Ground-state bootstrap of two coupled Kerr oscillators with two-photon driving

Bosonic modes a and b have, with no cut-off on the number of quanta,
  H = a†²a² + 2a†a − 0.25(a†² + a²) + b†²b² + 2b†b − 0.25(b†² + b²) + 0.5(a†b†a + a†ab).
Bound its lowest eigenvalue E₀ on both sides.

Bounds, including derived ones, are rounded outwards (lower ones down, upper ones up). Widths and growth factors come from the printed numbers, and keep two significant digits.

Means are taken in a ground state, averaged over a → −a and complex conjugation, so they are real. The equations of motion are
  [a, H] = 2a†a² + 0.5b†a + 0.5ab − 0.5a† + 2a
  [b, H] = 2b†b² + 0.5a†a − 0.5b† + 2b
Stationarity, ⟨[O, H]⟩ = 0, gives
  O = b: 2⟨b†b²⟩ + 0.5⟨a†a⟩ + 1.5⟨b⟩ = 0
  O = a²: 4⟨a†a³⟩ + ⟨a²b⟩ + ⟨b†a²⟩ + 6⟨a²⟩ − ⟨a†a⟩ − 0.5 = 0
  O = b²: 4⟨b†b³⟩ + ⟨a†ab⟩ + 6⟨b²⟩ − ⟨b†b⟩ − 0.5 = 0
  O = a†ab: 2⟨a†b†ab²⟩ + 0.5⟨a†²a²⟩ + 0.5⟨a²b⟩ − 0.5⟨b†a²⟩ + 1.5⟨a†ab⟩ + 0.5⟨a†a⟩ = 0
No operator lowers the ground energy, so ⟨O†[H, O]⟩ ≥ 0:
  O = a: −2⟨a†²a²⟩ − ⟨a†ab⟩ + 0.5⟨a²⟩ − 2⟨a†a⟩ ≥ 0
  O = a†: 2⟨a†²a²⟩ + ⟨a†ab⟩ − 0.5⟨a²⟩ + 6⟨a†a⟩ + ⟨b⟩ + 2 ≥ 0
  O = b: −2⟨b†²b²⟩ − 0.5⟨a†ab⟩ + 0.5⟨b²⟩ − 2⟨b†b⟩ ≥ 0
  O = b†: 2⟨b†²b²⟩ + 0.5⟨a†ab⟩ − 0.5⟨b²⟩ + 6⟨b†b⟩ + 2 ≥ 0
  O = a†a: ⟨a²⟩ ≥ 0
  O = a†b: 2⟨a†²b†a²b⟩ − 2⟨a†b†²ab²⟩ − 0.5⟨a†²a²b⟩ + ⟨a†b†ab²⟩ − 0.5⟨b†a²b⟩ + 0.5⟨a†ab²⟩ + 4⟨a†b†ab⟩ − 2⟨b†²b²⟩ − ⟨a†ab⟩ + ⟨b†b²⟩ + 0.5⟨b²⟩ ≥ 0

For a short certificate, H equals −0.045 + Σ v†Gv, where the positive pivots of G's Gaussian elimination show that it is a sum of squares:
  v = (b², a², a†a, b, b†, 1), G = [1, 0, 0, 0, 0, −0.0852; 0, 0.845, 0, 0, 0, −0.079; 0, 0, 0.155, 0.545, −0.045, −0.0005; 0, 0, 0.545, 1.9862, −0.1648, 0; 0, 0, −0.045, −0.1648, 0.0138, 0; −0.0852, −0.079, −0.0005, 0, 0, 0.0152], pivots ≈ 1.0, 0.85, 0.16, 0.070, 1.2×10⁻⁴, 5.1×10⁻⁴
    v†Gv = a†²a² + b†²b² + 0.5(a†b†a + a†ab) − 0.079(a†² + a²) + 0.154a†a − 0.25(b†² + b²) + 2b†b + 0.029
  v = (a, a†), G = [1.83, −0.171; −0.171, 0.016], pivots ≈ 1.8, 2.1×10⁻⁵
    v†Gv = −0.171(a†² + a²) + 1.846a†a + 0.016
So E₀ ≥ −0.045.

By themselves, squares O†O with O above degree 2 add nothing, since their leading terms can't cancel. They count in the rows that impose both ⟨O†O⟩ ≥ 0 and ⟨O†[H, O]⟩ ≥ 0. The table has the least and greatest ⟨H⟩ that the constraints allow, for all O up to a degree, from exactly checked semidefinite duals. The width between them is relative to 0.0423, the best upper bound's gain over the best coherent state, whose energy is about 0.

constraints | free moments | lower | upper | width | seconds
squares only | 21 | −0.042385 | none | — | 0.04
both, degree 2 | 30 | −0.042385 | −0.04180 | 0.014 | 0.1
both, degree 3 | 67 | −0.0423342994 | −0.042334241 | 1.4×10⁻⁶ | 0.5

A trial state with 30 oscillator states a mode gives E₀ ≤ −0.0423342974. With constraints left out at degree 3, and a looser tolerance that alone can cost up to 5×10⁻¹⁰, each bound's distance from the opposite end of the best interval, [−0.0423342994, −0.0423342974], grows by the factor in brackets:

restriction | lower | upper
O above degree 2 only annihilates | −0.042362 (×14000) | −0.04216 (×3000)
O above degree 2 has at most one creation operator | −0.04233469 (×200) | −0.04216 (×3000)
no O above degree 2 mixes modes | −0.04233458 (×140) | −0.0423321 (×38)
⟨O†[H, O]⟩ ≥ 0 only to degree 2, stationarity kept | −0.0423343018 (×2.2) | −0.04216 (×3000)
⟨O†O⟩ only to degree 2 | −0.042368 (×17000) | −0.042310 (×420)

With ⟨H⟩ at most the trial state's energy, the constraints bound other means, beside uncertified values.

mean of | certified at degree 3 | an optimum with squares only
a†a | [0.007508, 0.007509] | 0.0075
b†b | [0.007094, 0.007095] | 0.0071
a†²a² | [0.007569, 0.007570] | 0.0076
a†² + a² | [0.17210, 0.17211] | 0.17
a†b†ab | [0.0002376, 0.0002380] | 0.00032

The vacuum gives E₀ ≤ 0. On the Fock states |0, 0⟩, |0, 2⟩, |2, 0⟩,
  H = [0, −0.25√2, −0.25√2; −0.25√2, 6, 0; −0.25√2, 0, 6],
and the vector (1, 0.06, 0.06) gives E₀ ≤ −0.04135. The variance of i(a† − a) is in [0.8429, 0.8430], below the vacuum's 1. The covariance of a†a and b†b is positive, in [0.0001843, 0.0001848].